Eight spin-½ bosons on Haldane's sphere at 2l = 5 with V₀ and V₁ repulsion, total spin 1

N = 8 spin-½ bosons share the 6 orbitals of one Landau level on a sphere, a finite shell with l = 5/2. That is one flux quantum above the value 2l = (3/4) N − 2 of the non-Abelian singlet ν = 4/3 state. With n_m the number of pairs of angular momentum 2l − m (spin triplets for even m, singlets otherwise), and Haldane's pseudopotentials V_m as coefficients,
H = n₀ + 0.1 n₁.
Bound the lowest energy E with total spin S = 1.

Bounds are rounded outwards (lower ones down, upper ones up), and the certificate's constant down. Gaps come from the printed numbers, and the shares of the excess are rounded to sum to 100%.

The 6 numbers n_m ≥ 0 sum to 28, of which S(S + 1)/2 + 3N(N − 2)/8 = 19 are triplets. Spread evenly over the pair states they give 10.49, the mean energy of all 4,410 states with S = S_z = 1. The best S = 1 vector in 936 occupation states (40 ms) gives E ≤ 5.46. Gaps to the upper bound are given as shares of the 5.03 gained below that mean.

Minimizing ⟨H⟩ over mean n_m, under conditions that every state obeys, bounds E from below. The rank-k density multipole has the square G_k = 8 + 2 Σ R_k(m) n_m ≥ 0, where the 6j symbol in R_k(m) = 6(−1)^m{5/2 5/2 5−m; 5/2 5/2 k} makes it a polynomial in x = (5 − m)(6 − m)/17.5 − 1: R₁ = x, R₂ = (105 x² + 6 x − 35)/64. The spin density gives G′_k = 24 + 2 (Σ_triplet − 3 Σ_singlet) R_k n_m ≥ 0.
With G₁ alone, the minimum 1.56 has n₀ = 2/3, n₁ = 9 and n₂ = 55/3, where R₁ ≈ 0.714, 0.143, −0.314 and G₁ = 0.
With G₁ and G₂ alone, the minimum 4.47 has n₀ ≈ 3.58, n₁ = 9, n₂ = 275/27 and n₄ = 110/21, where R₂ ≈ 0.357, −0.500, −0.414, 0.657 and G₁ = G₂ = 0.
Each row gives the bound, and the multipole that its minimum violates most (relative to its constant term), both from unrounded n_m.
conditions | E ≥ | gap | worst multipole | time
G_k, k ≤ 1 | 1.56 | 78% | G₂ = −16 | <1 ms
G_k, k ≤ 2 | 4.47 | 20% | all ≥ 0 | <1 ms
all G_k, G′_k | 4.47 | 20% | all ≥ 0 | 1 ms

A rounded certificate for the full linear program subtracts
0.347 G₁ + 0.185 G₂ + 0.186 (triplets − 19)
from H, leaving the constant −0.7220 and pair energies ≥ 0.1854. So E ≥ 28·0.1854 − 0.7220 ≥ 4.46. The best trial state's excess of 1.00 over that sits, by unrounded values, in G₂ (49%), n₃ (32%), n₅ (10%) and G₁ (8%), with the other 1% in smaller terms. The unrounded certificate, which isn't printed, proves the stronger 4.47.

In all, 4.47 ≤ E ≤ 5.46, with the lower bound from the unrounded certificate.

The mean n_m at each optimum, and the structure factor from all the unrounded n_m (uncertified):
m | x | spread evenly | linear program | best trial
0 | 0.71 | 9.95 | 3.58 | 4.76
1 | 0.14 | 5.40 | 9.00 | 6.93
2 | −0.31 | 6.33 | 10.19 | 10.37
3 | −0.66 | 3.00 | 0 | 1.38
4 | −0.89 | 2.71 | 5.24 | 3.87
5 | −1.00 | 0.60 | 0 | 0.69
G_k/8 for k = 1, …, 5, linear program: 0, 0, 0.63, 1.61, 2.19.
Best trial: 0.03, 0.33, 1.00, 1.77, 1.66.

The same conditions, spin by spin:
S | E ≥ | E ≤
0 | 4.29 | 5.55
1 | 4.47 | 5.46
2 | 4.84 | 5.73
3 | 5.40 | 6.42
4 | 6.14 | 7.01
The ground state must have S ≤ 3. A Zeeman term −B S_z forces S = 4 when B > 1.61, and can't when 0 ≤ B < 0.22.